Frustrating spins 1/2 and 1 on a gyroelongated square bipyramid

Sites 1…8 have spin s = 1/2; sites 9, 10 have spin s = 1. H = Σ J Sᵢ·Sⱼ over 24 bonds:
J = 4 on 1–9, 2–9, 3–9, 4–9, 5–10, 6–10, 7–10, 8–10
J = 1 on 1–5, 1–6, 2–6, 2–7, 3–7, 3–8, 4–5, 4–8
J = x on 1–2, 1–4, 2–3, 3–4, 5–6, 5–8, 6–7, 7–8
As x rises from 0, bound the first point x* at which the ground state's total spin changes.

Bounds are rounded outwards (lower ones down, upper ones up), and the intercepts and slopes of the states' lines are rounded up.

Write H = A + xB. For x ≤ 0, Lieb–Mattis applies to the sublattices {1,2,3,4,10} and {5…9}, of spins 4×1/2 + 1 = 3 and 4×1/2 + 1 = 3, so S = 0. Let E be the lowest energy with S = 0, and F that of the other 6 sectors. Certified diagonalization (<0.1 s) gives, at x = 0:
S | multiplets | energy ≥ | slope ⟨B⟩ ≤
0 | 62 | −26.375 | 1.981
1 | 145 | −25.301 | 1.993
2 | 145 | −23.130 | 1.999
3 | 91 | −15.432 | 1.999
The 3 sectors left out have energy ≥ −6.778.

Split B into solvable pieces, with S(…) summing spins:
  S(1,3)·S(2,4) ≥ −1×(1 + 1) = −2; likewise S(5,7)·S(6,8)
So B ≥ −2×2 = −4. By Weyl, F ≥ −25.301 − 4x while E's state at x = 0 gives E ≤ −26.374 + 1.981x, so x* ≥ 1.073/5.981 ≥ 0.179.

E and F are concave, so they lie above their chords and below their states' lines ⟨A⟩ + x⟨B⟩. The spin holds while one of E's lines is under F's chords, and has changed once one of F's lines is under E's chords.
x = 2: E ≥ −22.438 with line −26.336 + 1.95x, and F ≥ −21.323 (S = 1) with line −25.291 + 1.985x.
  [0, 2] is safe: at worst, at 0, −26.374 < −25.301.

So S = 0 for every x up to 2, and x* is larger, if it exists. Classical spins start to cant near 2.50. Further diagonalization finds a ground state with S = 0 at x = 3, 5 and 10.